14 s and d bosons between the U(5) and SU(3) limits: the lowest L = 6 level

In the interacting boson model of a nucleus, 14 bosons occupy one s and five d states. With n_d the number of d bosons, d̃_m = (−1)^m d_(−m) and T_k = [d† × d̃] coupled to rank k,
H = 11 n_d − Q·Q, Q = d†s + s†d̃ − (√7/2) T₂,
in units of the quadrupole strength. Bound E, the lowest energy with angular momentum L = 6.

After allowing for any numerical error, bounds are rounded outwards (lower ones down, upper ones up), and gaps come from the printed numbers. In the pair matrices, diagonal elements are rounded down, and the others away from zero.

Q is a generator of SU(3), and Q·Q = C/2 − 3L(L + 1)/8, with the Casimir C = λ² + μ² + λμ + 3λ + 3μ. So at L = 6, H = f − 0.5 C, with f = 11 n_d + 15.75, and E is at least the sum of the parts' minima. This L needs n_d ≥ 3, so f ≥ 48.75. With C ≤ 28·31 (at λ = 28, μ = 0), E ≥ 48.75 − 434 ≥ −385.25.

H is also a sum over 91 pairs, once one-body terms are shared among 13 partners. On the pair states (s², d²) of spin 0, (sd, d²) of spin 2 and d² of spin 4, the pair Hamiltonian, rounded so that its lowest eigenvalues can only fall, is [−0.7693, −4.4722; −4.4722, −2.2308], [−1.75, 3.7417; 3.7417, 2.0192] and 0.2692, with lowest eigenvalues ≥ −6.0316, −4.055 and 0.2692. So E ≥ 91·(−6.0316) ≥ −548.88. Fixing ⟨L·L⟩ = 42 gives −326.23. That optimum is no state, since its unrounded moments give ⟨|d†s − s†d̃|²⟩ ≈ −218 and ⟨T₃·T₃⟩ ≈ −38.

Squares of one-body operators can't be negative, so they can be subtracted from H first, as can any multiple of L·L − 42, which vanishes in this sector. The best choice, rounded, is O₁†·O₁ + 0.4493 (L·L − 42), with O₁ = −0.121 d†s + 0.161 s†d̃ + 0.024 (√7/2) T₂. The pair matrices become [−0.5732, −4.3851; −4.3851, 2.9473], [−1.7983, 3.7399; 3.7399, 4.5039] and −3.5373, with lowest eigenvalues ≥ −3.5382, −3.5377 and −3.5373. So E ≥ 91·(−3.5382) ≥ −321.98. Unrounded, the bound is −321.93. Reoptimized, it falls to −322.47 without the squares of rank 2, while any other one kind can be left out to these digits.

The lowest L = 6 states of the three symmetry limits, and diagonalization (433 states), give upper bounds. The relaxations' moments are uncertified.
source | bound on E | ⟨n_d⟩ | ⟨n_d²⟩ | ⟨Q·Q⟩
U(5) vibrator | ≤ −99.24 | 3.00 | 9.00 | 132.25
O(6) γ-soft rotor | ≤ −197.46 | 6.67 | 47.76 | 270.80
SU(3) rotor | ≤ −316.53 | 9.25 | 88.58 | 418.25
diagonalization | ≤ −321.29 | 8.37 | 73.27 | 413.33
with squares (30 ms) | ≥ −321.93 | 8.24 | 77.14 | 412.60
pairs and L·L (20 ms) | ≥ −326.23 | 7.45 | 104.27 | 408.15
So −321.93 ≤ E ≤ −321.29, with the lower bound from the unrounded squares, which aren't printed. Relative to the quadrupole energy 413.33, the gaps are 15% for the separate Casimirs, 1.2% for pairs with ⟨L·L⟩ fixed and 0.15% with squares. Those last two fix only the mean of L·L, and mixing 3/58 of the true L = 28 level into the L = 0 one meets that at the energy (3/58)·24.50 + (55/58)·(−340.37) ≈ −321.50, which no positivity condition could exclude.

Two lower bounds and the upper bound, for even L up to 8:
L | Casimirs | with squares | E ≤
0 | −434.00 | −340.80 | −340.37
2 | −420.75 | −338.11 | −337.64
4 | −404.50 | −331.82 | −331.28
6 | −385.25 | −321.93 | −321.29
8 | −363.00 | −308.45 | −307.68
E(2) − E(0) lies between 2.26 and 3.16, and the ratio [E(4) − E(0)]/[E(2) − E(0)] between 2.84 and 4.03, which excludes a harmonic vibrator's 2.